Hydrogen in a hard sphere with a rhombic field and a magnetic field

In atomic units and without spin, H = ½(p + A)² − 1/r + 0.4(x² − y²), with A = 0.2(−y, x, 0), in the continuum ball r < 3, with ψ = 0 at its wall. Enclose E, the lowest level with L_z ≡ 1 mod 2 and even parity in z. Levels are counted within that sector.

Bounds are rounded outwards (lower ones and floors down, upper ones up). Gaps come from the printed numbers.

Split off U = 0.4(x² − y²) + 0.02(x² + y²), which is at least −3.6 in the ball. The rest, including 0.2L_z, separates, and local energies bound its first levels:
level | orbital (m) | at least | with U = −3.6
1 | 2p (−1) | 0.281 | −3.319
2 | 2p (1) | 0.681 | −2.919
3 | 4f (−3) | 1.603 | −1.997
4 | 4f (−1) | 2.003 | −1.597
5 | 3p (−1) | 2.316 | −1.284
6 | 4f (1) | 2.403 | −1.197
7 | 3p (1) | 2.716 | −0.884
8 | 4f (3) | 2.803 | −0.797
9 | 6h (−5) | 3.398 | −0.202
10 | 6h (−3) | 3.798 | 0.198
11 | 6h (−1) | 4.198 | 0.598
12 | 6h (1) | 4.598 | 0.998

Try f = r(3 − r)Y(1, −1), where Y(ℓ, m) are normalized spherical harmonics with Condon–Shortley signs.
  (x² − y²)Y(1, −1) = r²[−(2/5)Y(1, 1) + (√14/35)Y(3, 1) + (√210/35)Y(3, −3)], and ⟨r²⟩ = 15/4.
  (x² + y²)Y(1, −1) = r²[(4/5)Y(1, −1) − (2√14/35)Y(3, −1)], and ⟨r²⟩ = 15/4.
With ⟨½p²⟩ = 7/6 and ⟨1/r⟩ = 7/12, E ≤ 7/6 − 7/12 − 0.2 + 0.06 ≤ 0.444, and the variance is 1.454. Temple's bound E ≥ ⟨H⟩ − variance/(ρ − ⟨H⟩) needs a floor ρ under level 2 but above ⟨H⟩, and −2.919 is too low.

To raise it, replace U by sU − 3.6(1 − s), so that every level rises with s. A floor ρ for one level then stays valid at larger s. There, each negative root of (H − ρ)v = μ(H − ρ)²v in a basis gives a floor ρ + 1/μ for one of the levels below (Lehmann). With 336 polynomials, and each s chosen beforehand from their Ritz values:
s | floor used | new floors, from level 1 | seconds, given the matrices
0.1 | 0.998 for level 12 | −2.963, −2.551, −1.636, −1.237, −0.925, −0.829, −0.533, −0.408, 0.165, 0.560, 0.961 | 0.04
0.2 | 0.961 for level 11 | −2.623, −2.176, −1.287, −0.885, −0.576, −0.455, −0.192, 0.003, 0.525, 0.912 | 0.04
0.3 | 0.912 for level 10 | −2.297, −1.797, −0.950, −0.542, −0.235, −0.078, 0.152, 0.422, 0.880 | 0.04
0.4 | 0.880 for level 9 | −1.982, −1.417, −0.624, −0.205, 0.098, 0.300, 0.501, 0.847 | 0.04
0.45 | 0.847 for level 8 | −1.828, −1.227, −0.463, −0.038, 0.262, 0.490, 0.678 | 0.04
0.5 | 0.490 for level 6 | −1.676, −1.038, −0.305, 0.127, 0.425 | 0.04
0.55 | 0.425 for level 5 | −1.527, −0.849, −0.149, 0.291 | 0.04
0.65 | 0.291 for level 4 | −1.233, −0.474, 0.160 | 0.04
0.8 | 0.160 for level 3 | −0.805, 0.080 | 0.04
With ρ = 0.080 as the floor for level 2, the single function f still gives nothing. Four orthogonal functions, each normalized, do better:
function | row of H | row of H² | coefficient
r(3 − r)Y(1, 1) | 0.84, −0.60, 0.69, 0 | 2.166, −1.094, 3.193, −0.634 | 4
r(3 − r)Y(1, −1) | −0.60, 0.44, 0, 0.69 | −1.094, 1.651, −0.634, 2.095 | 5
r³(3 − r)Y(3, 3) | 0.69, 0, 3.29, 0 | 3.193, −0.634, 17.623, 0 | −1
r³(3 − r)Y(3, −3) | 0, 0.69, 0, 2.09 | −0.634, 2.095, 0, 11.168 | −1
That mixture has ⟨H⟩ ≈ −6.6/43 ≈ −0.15, ⟨H²⟩ ≈ 25.88/43 ≈ 0.602 and variance 0.580, so −2.7 ≤ E ≤ −0.1.

Lehmann's lower bound is Temple's for the best mixture. Here it and Ritz's upper bound use polynomials in r, x, y and z that vanish at the wall, and Δ ≈ 1.05 is the distance to level 2.
degree | functions | Lehmann from 0.080 | Ritz | gap/Δ | seconds, given the matrices
2 | 2 | −12 | 1 | 12 | 0.004
3 | 4 | −4.3 | 0.0 | 4.1 | 0.004
4 | 10 | −1.20 | −0.20 | 0.95 | 0.004
5 | 16 | −0.45 | −0.23 | 0.21 | 0.004
6 | 28 | −0.38 | −0.25 | 0.12 | 0.004
8 | 60 | −0.268 | −0.256 | 0.011 | 0.006
10 | 110 | −0.25706 | −0.25664 | 4.0e-4 | 0.01
12 | 182 | −0.2566637 | −0.2566565 | 6.9e-6 | 0.02
15 | 336 | −0.256656698 | −0.256656685 | 1.2e-8 | 0.08
The first floor, −2.919, is below E itself.

The best function has ⟨x² − y²⟩ ≈ −2.46 (f has 0) and ⟨x² + y²⟩ ≈ 3.26 (f has 3.00), and its largest weights are 0.6124 on Y(1, −1), 0.2576 on Y(1, 1), 0.0940 on Y(3, −3), 0.0146 on Y(3, 3) and 0.0087 on Y(3, −1) (uncertified).

Scaling the applied fields:
factor | steps in s | level 2's floor before | after | lower | upper
0.1 | 1 | 0.141 | 0.532 | 0.42670 | 0.42671
0.3 | 1 | −0.539 | 0.622 | 0.30600 | 0.30601
0.7 | 7 | −1.899 | 0.755 | 0.01347 | 0.01349
1 | 9 | −2.919 | 0.080 | −0.25666 | −0.25665
At factor 1.3 no bound was found.